Effective mass along ∇z from the ground state's density, in a tetragonal lattice with space group P4/mnc

In the infinite continuum, H = −∇² + (∇²√ρ)/√ρ has ground state √ρ, where

ρ = 1 − 0.3 C₁ + 0.6 C₂
C₁ = cos x cos z + cos y cos z
C₂ = sin 2x sin y − sin x sin 2y

The coordinates are the phases of the reciprocal basis vectors, in which ∇² = ∂x² + ∂y² + 1.5∂z². For small k along ∇z the lowest band is φ|k|². Bound φ = m/m*, which is also a mean-field condensate's superfluid fraction at this density.

Bounds are rounded outwards (lower ones down, upper ones up). Percentages come from the printed numbers.

For periodic u, the state √ρ exp(iκ(z + u)) has energy κ²J, where J = ⟨ρ|∇(z + u)|²⟩ is a mean over the cell. The best u is exact to order κ², so φ = min J/1.5. Subdividing the cell proves 0.04 ≤ ρ ≤ 1.96, so φ ≥ 0.04. By Cauchy–Schwarz, any conserved current also gives a lower bound. A uniform one gives φ ≥ 1/⟨1/ρ⟩ ≥ 0.63, and straight streamlines (Leggett) the mean of each line's harmonic mean, φ ≥ 0.94. At fixed z, ρ averages to 1, so no u(z) improves on φ ≤ 1.

Any u has a residual r = ∇·ρ∇(z + u), and correcting it would lower J by exactly ⟨r (−∇·ρ∇)⁻¹ r⟩. Replacing ρ there by its extremes puts the minimum between J − R/0.04 and J − R/1.96, where R = ⟨r (−∇²)⁻¹ r⟩. These five waves are needed, with −∇²f = tf:

wave | t | mean square
f₁ = cos x sin z + cos y sin z | 2.5 | 1/2
f₂ = sin 2z | 6 | 1/2
f₃ = cos x cos y sin 2z | 8 | 1/8
f₄ = cos 2x sin 2z + cos 2y sin 2z | 10 | 1/2
f₅ = sin 3x sin y sin z − sin x sin 3y sin z | 11.5 | 1/4

∇z·∇C₁ = −1.5 f₁ and ∇z·∇C₂ = 0. So u = 0 has r = 0.45 f₁ and R = 0.45²×(1/2)/2.5 ≈ 0.04050, giving 0.325 ≤ φ ≤ 0.987, which gains nothing from below. Next vary u in f₁.

−∇·(C₁∇f₁) = (3/2) f₂ + 4 f₃ + (5/4) f₄
−∇·(C₂∇f₁) = (9/4) f₅

With coefficient c₁, J = 1.5 − 0.45 c₁ + 1.25 c₁². Near its minimum, u = 0.18 f₁ has J ≈ 1.4595 and
r = 0.081 f₂ + 0.216 f₃ + 0.0675 f₄ − 0.243 f₅.
Then R ≈ 0.00279 (46% from f₅, 26% from f₃, 20% from f₂ and the rest from f₄), so 0.926 ≤ φ ≤ 0.973. The best u has the symmetry of ∇z·∇ρ, and all such waves up to a cutoff give:

symmetrized waves in u | J/1.5 ≤ | φ ≥ | φ ≤ | width/(1 − φ) | time
1 with t ≤ 2.5 | 0.974 | 0.926 | 0.973 | 160% | 0.8 ms
3 with t ≤ 6.5 | 0.973 | 0.933 | 0.972 | 133% | 6 ms
7 with t ≤ 11 | 0.972 | 0.948 | 0.972 | 82% | 5 ms
16 with t ≤ 21.5 | 0.9709 | 0.9674 | 0.9708 | 12% | 1 ms
36 with t ≤ 33.5 | 0.97070 | 0.96985 | 0.97068 | 2.8% | 10 ms
81 with t ≤ 56 | 0.97065 | 0.97040 | 0.97064 | 0.82% | 5 ms
180 with t ≤ 95 | 0.970630 | 0.970562 | 0.970629 | 0.23% | 16 ms
400 with t ≤ 158.5 | 0.970625 | 0.970612 | 0.970625 | 0.044% | 39 ms
536 with t ≤ 193.5 | 0.9706242 | 0.9706175 | 0.9706241 | 0.022% | 33 ms

So 1.0302649 ≤ m*/m ≤ 1.0302720. Second order in ρ − 1 gives 1 − 0.04050/1.5, which is provably too high, by about 8.1% of 1 − φ. Along ∇x, φ lies in [0.8796, 0.8818], so that direction is heavier.

Changing the modulation gives:

ρ | second order | certified φ
1 − 0.15 C₁ + 0.3 C₂ | 0.9933 | [0.9931, 0.9932]
1 + 0.6 C₂ | 1 | 1
1 − 0.3 C₁ | 0.9730 | [0.9718, 0.9719]